Sum-rule bounds on the frontier π polarizability of the thymine radical cation

The thymine radical cation, C₅H₆N₂O₂⁺, has the SMILES Cc1c[nH]c(=O)[nH]c1=O when neutral, whose order numbers its heavy atoms. Its heavy atoms are held planar, with these (x, y, z) in Å and their images under x → −x: C1 (0, 0.25, −2.22), C2 (0, 0.12, −0.75), C3 (0, 1.23, 0.12), N4 (0, 1.06, 1.44), C5 (0, −0.22, 2.12), O6 (0, −0.25, 3.32), N7 (0, −1.29, 1.25), C8 (0, −1.25, −0.15), O9 (0, −2.25, −0.82), H on C1 (0.87, −0.28, −2.64), H on C1 (0, 1.28, −2.55). The other hydrogens lie on the outer bisectors, with C–H = 1.09 Å and N–H = 1.01 Å. π means odd in x. Ĥ is the Coulomb Hamiltonian of 9 of its 11 valence π electrons (56 electrons in all are frozen) in 8 orbitals: π₂² π₃² π₄² π₅² π₆¹ of Hartree–Fock (ROHF) in 6-31G, and the lowest 3 of the 4 virtual π combinations closest to the STO-3G space. Its rounded integrals define a finite-basis problem, not the continuum one. Energies are in Eh, with totals counted from E(ROHF) = −450.998 Eh. The spin-averaged Fock levels are π₂ −0.781 (20% each on C8 and O9), π₃ −0.763 (25% on C1), π₄ −0.715 (24% on O6), π₅ −0.613 (47% on N7), π₆ −0.421 (57% on C2), π₇ −0.044 (46% on C3), π₈ 0.017 (39% on C5) and π₉ 0.142 (27% on C8). Percentages are uncertified weights of orbitals on atoms and, below, of vectors in excitations i → a of the ROHF determinant (only the largest are listed).

ψ is the lowest of 2352 ²A″ states (in Cs). An excited state n, at ω above it, has strength s = |⟨n|Z|ψ⟩|², where Z sums the electrons' coordinates. Bound α_zz = 2Σs/ω, and likewise α_yy, in atomic units, from the sums m_k = Σsωᵏ, which are expectation values in ψ, and a sharp floor under ω. Bounds are rounded outwards. Widths are taken from the printed bounds; other table entries, intermediate steps and diagnostics use unrounded values.

Z takes ψ into 2351 excited ²A″ states, as 33% π₅ → π₈, 19% π₄ → π₆ and 12% π₆ → π₇. The lowest (70% π₅ → π₆) has ω ≥ Δ = 0.114. Both ψ and Δ come from an untimed diagonalization, and are then verified. The sums are m₀ = 8.15324, m₁ = 2.91569, m₂ = 1.22087 and m₃ = 0.623936. Putting every ω at Δ gives Unsöld's α_zz ≤ 2m₀/Δ = 16.306/0.114 ≈ 144. The mean is a₁ = m₁/m₀ = 0.35761, so by convexity α_zz ≥ 16.306/0.35761 ≈ 45.5. With the variance b₁² = m₂/m₀ − a₁² ≈ 0.02186, the worst case is a 2×2 matrix with elements a₁, b₁ and a* that has one level at Δ. That needs a* = 0.114 + 0.02186/(0.35761 − 0.114) ≈ 0.2037, so α_zz ≤ 16.306/(0.35761 − 0.02186/0.2037) ≈ 65.2. From m₃ the true element is a₂ ≈ 0.6937, and 16.306/(0.35761 − 0.02186/0.6937) ≈ 50.0 is a lower bound again. In general the sums through m_2k fix k Lanczos steps, and α_zz = 2m₀/(a₁ − b₁²/(a₂ − b₂²/…)). As the derivatives of 1/ω alternate in sign, this is too low when cut off after a_k (Gauss), and too high when closed by the a* that puts a pole at Δ (Radau):
k | a_k | b_k | a* | α_zz ≥ | ≤ | width/middle
1 | 0.3576 | 0.1478 | 0.2037 | 45.5 | 65.2 | 36%
2 | 0.6937 | 0.4300 | 0.4914 | 50.0 | 56.5 | 12%
3 | 0.9452 | 0.4746 | 0.6104 | 51.9 | 54.6 | 5.1%
4 | 1.385 | 0.6344 | 0.6337 | 52.6 | 53.7 | 2.1%
5 | 1.411 | 0.7551 | 0.8475 | 52.87 | 53.36 | 0.92%
6 | 1.651 | 0.8465 | 1.006 | 53.00 | 53.24 | 0.45%
7 | 1.796 | 0.9217 | 1.190 | 53.07 | 53.20 | 0.24%
8 | 1.982 | 0.9660 | 1.293 | 53.119 | 53.182 | 0.12%
9 | 2.199 | 1.010 | 1.241 | 53.142 | 53.173 | 0.058%

The 9 steps take 42 ms. At k = 2, Gauss puts the rounded strengths 7.137 at 0.302 and 1.016 at 0.749, and Radau 1.126 at 0.114, 6.802 at 0.375 and 0.226 at 1.054. The uncertified spectrum's main lines are 0.681 at 0.175 (56% π₄ → π₆), 1.72 at 0.245 (64% π₆ → π₇) and 1.95 at 0.376 (45% π₅ → π₈). Radau's pole at Δ gives 35% of its bound, but the real level only 7.0% of α_zz. The upper side has 51% of the unrounded slack. The oscillator strengths sum to 2m₁ = 5.83, against 9 active electrons.

Y takes ψ into 2351 excited ²A″ states, as 26% π₆ → π₇, 16% π₅ → π₈ and 9.4% π₃ → π₇. The lowest (70% π₅ → π₆) has ω ≥ Δ = 0.114. Here m₀ = 3.895, so α_yy ≤ 7.789/0.114 ≈ 68.4, and then:
k | a_k | b_k | a* | α_yy ≥ | ≤ | width/middle
1 | 0.4132 | 0.1545 | 0.1938 | 18.8 | 26.9 | 35%
2 | 0.7152 | 0.4230 | 0.4572 | 20.5 | 23.0 | 11%
3 | 0.9772 | 0.5199 | 0.6338 | 21.14 | 22.13 | 4.6%
4 | 1.384 | 0.6693 | 0.7113 | 21.39 | 21.81 | 1.9%
5 | 1.350 | 0.6662 | 0.8090 | 21.51 | 21.71 | 0.93%
6 | 1.542 | 0.7921 | 0.9698 | 21.569 | 21.662 | 0.43%

By each table's last row, the difference α_zz − α_yy lies in [31.480, 31.604], and its sign is settled at k = 1. At a frequency ν < 0.114, 2/ω becomes 1/(ω − ν) + 1/(ω + ν). At k = 9, the ν² coefficient of α_zz lies in [946, 973], and α_zz(ν) in:
ν | k = 1 | k = 2 | k = 9
0.034 | [46.0, 69.1] | [50.6, 58.8] | [54.280, 54.351]
0.068 | [47.3, 87.1] | [52.5, 68.7] | [58.36, 58.80]
0.1 | [49.4, 195.1] | [55.8, 125.2] | [68.6, 75.7]